Two strictly correlated electrons in a Gaussian cloud with a super-Gaussian core

In continuous three-dimensional space, two electrons have a density ρ that is the sum of a part ∝ exp(−r³), holding 1.2, and a part ∝ exp(−r²/4), holding 0.8. Pairs at distance d repel with w = 1/d. V is the least mean repulsion of any plan, a joint distribution of the two positions with density ρ.

Bounds on the repulsion are rounded outwards (lower ones down, upper ones up). Gaps come from the printed numbers.

The distance is at most r₁ + r₂, with equality on opposite sides of the centre. Its mean is therefore at most ∫rρ ≈ 1.2·0.8930 + 0.8·2.257 ≈ 2.877, and as w is falling and convex, V ≥ w(∫rρ) ≥ 0.347. Placing the second electron at −r₁ gives V ≤ ∫ρ/(4r) ≤ 0.520. Convexity also makes it best to match small radii with large ones, since swapping partners brings two distances closer together whenever one pair has both larger radii. With N(r) the mean number within r, the optimal plan has N(r₁) = t and N(r₂) = 2 − t, for t uniform in (0, 1). The two radii meet at r = 1.13.

To bound its energy, cut t into K equal slices. Since w is convex, a pair's mean repulsion in a slice is at least w at its mean distance (Jensen), and at most the chord of w there, drawn across all distances that the positions' ranges allow (w at the least, if they are unbounded). For K = 5, with the chords from unrounded radii:
t | inner radius | outer radius | mean distance | repulsion ≥ | ≤
0 to 0.2 | 0 to 0.554 | 2.87 to ∞ | 0.411 + 3.53 | 0.253 | 0.349
0.2 to 0.4 | 0.554 to 0.720 | 2.18 to 2.87 | 0.642 + 2.50 | 0.318 | 0.324
0.4 to 0.6 | 0.720 to 0.855 | 1.62 to 2.18 | 0.789 + 1.88 | 0.374 | 0.381
0.6 to 0.8 | 0.855 to 0.984 | 1.30 to 1.62 | 0.920 + 1.44 | 0.423 | 0.428
0.8 to 1 | 0.984 to 1.13 | 1.13 to 1.30 | 1.053 + 1.210 | 0.441 | 0.445

Averaging over the slices, with the last upper bound standing for V in gap/V:
K | V ≥ | V ≤ | gap/V | time
1 | 0.347 | 0.889 | 149% | <0.01 s
2 | 0.359 | 0.489 | 36% | <0.01 s
5 | 0.3618 | 0.3854 | 6.5% | <0.01 s
20 | 0.36311 | 0.36564 | 0.70% | 0.03 s
100 | 0.363213 | 0.363470 | 0.071% | 0.2 s
500 | 0.363223 | 0.363255 | 0.0088% | 0.7 s

The dual certificate is the Kantorovich potential u, with u′(r) = w′(r + f), where f is the partner's radius, and u(∞) = 0. Then u(r₁) + u(r₂) − w(d) is greatest on the plan, where it equals 0.674, so V = ∫ρu − 0.674. Uncertified values:
r | N(r) | f | w(r + f) | u(r) | u(f)
0.2 | 0.010 | 4.65 | 0.206 | 0.668 | 0.212
0.34 | 0.049 | 3.83 | 0.240 | 0.661 | 0.253
0.5 | 0.150 | 3.10 | 0.278 | 0.650 | 0.302
0.64 | 0.295 | 2.51 | 0.317 | 0.638 | 0.354
0.76 | 0.457 | 2.00 | 0.362 | 0.624 | 0.412
0.86 | 0.608 | 1.60 | 0.407 | 0.609 | 0.471
0.95 | 0.747 | 1.367 | 0.432 | 0.593 | 0.512
1.1 | 0.967 | 1.15 | 0.444 | 0.564 | 0.554
1.2 | 1.092 | 1.058 | 0.443 | 0.544 | 0.572
1.4 | 1.278 | 0.9337 | 0.429 | 0.506 | 0.596
2.2 | 1.608 | 0.714 | 0.343 | 0.387 | 0.629
3.1 | 1.851 | 0.499 | 0.278 | 0.302 | 0.650